Three electrons on a ring with a barrier

Three electrons (ħ = m = 1) move in the continuum on a ring of circumference 10, with −5 ≤ x ≤ 5, in the potential v(x) = χ[−0.25, 0.25], where χ is 1 on its interval and 0 elsewhere. They have the softened Coulomb repulsion w(r) = 0.5/√(r² + 1) along the chord r = (10/π)|sin(πΔx/10)|. E is the lowest doublet without flux. What does a flux Φ of half a quantum do?

Bounds, including those on w and one-electron levels, are rounded outwards (lower ones down, upper ones up). Tabulated gaps come from the printed numbers.

The lowest one-electron levels are:
Φ | orbital | free wavenumber | energy to first order in v | certified at least
0 | 1 | 0 | 0 + 0.050 | 0.027
0 | 2, 3 | ±(1/5)π | 0.197 + 0.050 ± 0.049 | 0.198, 0.283
0 | 4, 5 | ±(2/5)π | 0.790 + 0.050 ± 0.047 | 0.792, 0.886
½ | 1, 2 | ±(1/10)π | 0.049 + 0.050 ± 0.050 | 0.049, 0.116
½ | 3, 4 | ±(3/10)π | 0.444 + 0.050 ± 0.048 | 0.445, 0.538
Dropping w gives E ≥ 2 × 0.027 + 0.198 = 0.252, and w ≥ w(10/π) ≥ 0.149 for each of three pairs raises that to 0.699.

A preliminary trial state gives E ≤ 0.93. Bazley's inequality w ≥ P[P(w + c)⁻¹P]⁻¹P − c holds for any projection P and shift c > 0. If P keeps the orbital products with energy under the cutoff 0.93 + 3c, all others stay at or above 0.93, and a finite matrix gives the bound. Projected singly, the pairs in the orbitals (1,1,2), even or odd under exchange, would trade means for harmonic means:
pair | number | ⟨w⟩ | 1/⟨1/(w + 0.05)⟩ − 0.05
(1,1) even | 1 | 0.263 | 0.229
(1,2) odd | 1.5 | 0.252 − 0.072 ≈ 0.180 | 0.174
(1,2) even | 0.5 | 0.252 + 0.072 ≈ 0.324 | 0.291
First order is about 0.252 + 0.263 + 1.5 × 0.180 + 0.5 × 0.324 ≈ 0.947. The cutoff 1.08 keeps twelve doublets and gives 0.905. The best trial state's main configurations in the first eight orbitals have these uncertified weights.
orbitals | energy | in that matrix's lowest state | in the best trial state
(1,1,2) | 2 × 0.027 + 0.198 = 0.252 | 0.9726 | 0.9609
(1,2,3) | 0.027 + 0.198 + 0.283 = 0.508 | 0.0153 | 0.0178
(2,3,3) | 0.198 + 2 × 0.283 = 0.764 | 0.0108 | 0.0118
(1,3,4) | 0.027 + 0.283 + 0.792 = 1.102 | left out | 0.0034
(1,2,5) | 0.027 + 0.198 + 0.886 = 1.111 | left out | 0.0034
(1,1,4) | 2 × 0.027 + 0.792 = 0.846 | 0.0013 | 0.0016
(2,4,4) | 0.198 + 2 × 0.792 = 1.782 | left out | 0.0003
all others | – | under 0.0005 | 0.0008

Rayleigh–Ritz gives upper bounds, and gaps are relative to w's effect, 0.673.
c | cutoff | states | lower | upper | gap | time
0.05 | 1.08 | 12 | 0.905 | 0.933 | 4.2% | 20 ms
0.3 | 1.83 | 31 | 0.9225 | 0.9257 | 0.48% | 30 ms
1 | 3.93 | 116 | 0.92449 | 0.92477 | 0.042% | 30 ms
2 | 6.93 | 279 | 0.924668 | 0.924702 | 0.0051% | 60 ms
5 | 15.93 | 982 | 0.9246862 | 0.9246948 | 0.0013% | 0.45 s
So 0.9246862 ≤ E ≤ 0.9246948. Even without w, the enclosures of the orbital energies would leave a gap of 5.9×10⁻⁶. The trial state has ⟨Σw⟩ ≈ 0.653 and largest natural occupations 1.959, 0.996, 0.037, 0.005.

The same method encloses the other states.
state | bound without w | main orbitals and weight | lower | upper | minus E
lowest quartet at Φ = 0 | 0.508 | (1,2,3), over 99% | 1.088551 | 1.088568 | [0.1638562, 0.1638818]
lowest doublet at Φ = ½ | 0.214 | (1,1,2), 96% | 0.889602 | 0.889621 | [−0.0350928, −0.0350652]
lowest quartet at Φ = ½ | 0.610 | (1,2,3), over 99% | 1.1899102 | 1.1899198 | [0.2652154, 0.2652336]
The flux lowers the ground state by between 0.0350652 and 0.0350928. The ground state is a doublet at both fluxes.

Other repulsions give:
w | ground state at Φ = 0 | at Φ = ½ | shift
0.05/√(r² + 1) | doublet [0.32176, 0.32178] | doublet [0.28510, 0.28512] | [−0.03668, −0.03664]
0.125/√(r² + 1) | doublet [0.42461, 0.42463] | doublet [0.38831, 0.38832] | [−0.03632, −0.03629]
0.25/√(r² + 1) | doublet [0.59377, 0.59379] | doublet [0.55799, 0.55801] | [−0.03580, −0.03576]
0.75/√(r² + 1) | doublet [1.24718, 1.24721] | doublet [1.21232, 1.21235] | [−0.03489, −0.03483]